Building a superpotential for an attractive power law in two dimensions, one function at a time

In the continuum in two dimensions, H = −∇² + V(r) (ħ = 1, mass ½), with V(r) = −1/r^(1/3). Bound the lowest level E with m = 0 and with |m| = 2 by factorizing H. Errors are relative to the binding energy.

Bounds are rounded outwards (lower ones down, upper ones up). Errors come from the printed numbers, unless stated otherwise.

For m = 0 and any φ(r), let A = d/dr − 1/(2r) + φ. On reduced radial functions H = A†A + L, where L = V + φ′ + φ/r − φ², so E ≥ inf L (Barta), as A†A ≥ 0. If the solution of Au = 0 has a finite norm and energy, it gives the upper bound ⟨L⟩. Maximizing inf L is a convex problem. Of 28 candidate terms, each step adds the one that does best and can be rounded and proved in interval arithmetic, with near ties going to the shorter formula. A few of the others, picked by rank, are compared with it, using unrounded and uncertified optima. The tables give each step's bounds, L at a few radii, and the time to round and prove the lower bound. Errors are measured from the middle of the node count's interval.

1. Alone, a constant leaves an error of 12%. Using 1/(10 + r) instead would make it 1.4 times as large, and using e^(−0.1r) instead would make it 1.5 times as large. With φ = 0.4, L = 0.4/r − 1/r^(1/3) − 0.16 ≥ −0.769, tightest at r ≈ 1.3. Here u = √r exp(−0.4r).
2. Adding 1/(2 + r) removes 91% of the error. That gain would be 93% as large with e^(−0.5r), 75% with r e^(−0.04r²) and under 1% with 1/√r. With φ = 0.59 − 0.86/(2 + r), L = 0.59/r − 1/r^(1/3) − 0.3481 − 0.86/(r(2 + r)) + 1.0148/(2 + r) + 0.1204/(2 + r)² ≥ −0.6945, tightest at r ≈ 0.71 and 3.2. Here u = √r (2 + r)^(0.86) exp(−0.59r).
3. Adding r/√(0.25 + r²) removes 64% of the error. That gain would be 75% as large with 1/(0.5 + r), 23% with r e^(−4r²) and 1.4% with 1/√r. With φ = 0.52 − 0.85/(2 + r) + 0.059r/√(0.25 + r²), L = 0.52/r − 1/r^(1/3) − 0.2704 + 0.118/√(0.25 + r²) − 0.06136r/√(0.25 + r²) − 0.85/(r(2 + r)) + 0.884/(2 + r) − 0.003481r²/(0.25 + r²) + 0.1003r/((2 + r)√(0.25 + r²)) + 0.1275/(2 + r)² − 0.059r²/(0.25 + r²)^(3/2) ≥ −0.6897, tightest at r ≈ 2.4.

A validated node count gives −0.6869756 < E < −0.6869755.
step | lower | error | upper | error | L(0.2) | L(0.95) | L(2.2) | L(4) | L(8) | time
1 | −0.769 | 12% | −0.6780 | 1.3% | 0.130 | −0.756 | −0.747 | −0.690 | −0.610 | 6 ms
2 | −0.6945 | 1.1% | −0.68668 | 0.043% | −0.5765 | −0.6933 | −0.6934 | −0.6939 | −0.6824 | 30 ms
3 | −0.6897 | 0.40% | −0.686941 | 0.0050% | −0.6864 | −0.6893 | −0.6896 | −0.6878 | −0.6737 | 50 ms

Refitting without one term multiplies the final unrounded error by 23 (a constant), 21 (1/(2 + r)) and 2.8 (r/√(0.25 + r²)). At step 3 the dual optimum (uncertified), the lowest-energy distribution that these terms can't rule out, puts probabilities 0.092, 0.043 and 0.865 at r ≈ 0.282, 0.837 and 2.47. Its ⟨r⟩ ≈ 2.20 and ⟨V⟩ ≈ −0.826 compare with the true 2.46 and −0.824.

For |m| = 2, L = V + φ′ + 5φ/r − φ².

1. Alone, a constant leaves an error of 2.4%. Using 1/(50 + r) instead would make it 1.5 times as large, and using 1/r^(1/6) instead would make it 1.6 times as large. With φ = 0.28, L = 1.4/r − 1/r^(1/3) − 0.0784 ≥ −0.4038, tightest at r ≈ 8.6. Here u = r^(5/2) exp(−0.28r).
2. Adding r e^(−0.05r) removes 91% of the error. That gain would be 99% as large with r/(400 + r²). With φ = 0.13 + 0.0248r e^(−0.05r), L = 0.65/r − 1/r^(1/3) − 0.0169 + 0.1488e^(−0.05r) − 0.007688r e^(−0.05r) − 0.00061504r²e^(−0.1r) ≥ −0.39519, tightest at r ≈ 12. Here u = r^(5/2) exp(−0.13r + 9.92e^(−0.05r) + 0.496r e^(−0.05r)).
3. Adding r e^(−0.0025r²) removes 84% of the error. That gain would be 52% as large with 1/(20 + r). With φ = 0.118 + 0.0397r e^(−0.05r) − 0.009816r e^(−0.0025r²), φ′ = 0.001985(20 − r)e^(−0.05r) + 0.00004908(r² − 200)e^(−0.0025r²) and L ≥ −0.39451, tightest at r ≈ 5.2 and 11.

A validated node count gives −0.39437974 < E < −0.39437973.
step | lower | error | upper | error | L(3) | L(6.6) | L(9.9) | L(14) | L(20) | time
1 | −0.4038 | 2.4% | −0.3931 | 0.32% | −0.3051 | −0.3994 | −0.4027 | −0.3933 | −0.3768 | 7 ms
2 | −0.39519 | 0.21% | −0.394313 | 0.017% | −0.38947 | −0.39488 | −0.39505 | −0.39467 | −0.38792 | 30 ms
3 | −0.39451 | 0.033% | −0.3943782 | 0.00039% | −0.39071 | −0.39443 | −0.39449 | −0.39446 | −0.39448 | 70 ms

At step 3 the dual optimum (uncertified), the lowest-energy distribution that these terms can't rule out, puts probabilities 0.257, 0.661 and 0.082 at r ≈ 5.34, 11.1 and 19.9. Its ⟨r⟩ ≈ 10.3 and ⟨V⟩ ≈ −0.474 compare with the true 10.3 and −0.473.

These factorizations alone put the excitation energy between 0.2924 and 0.2954.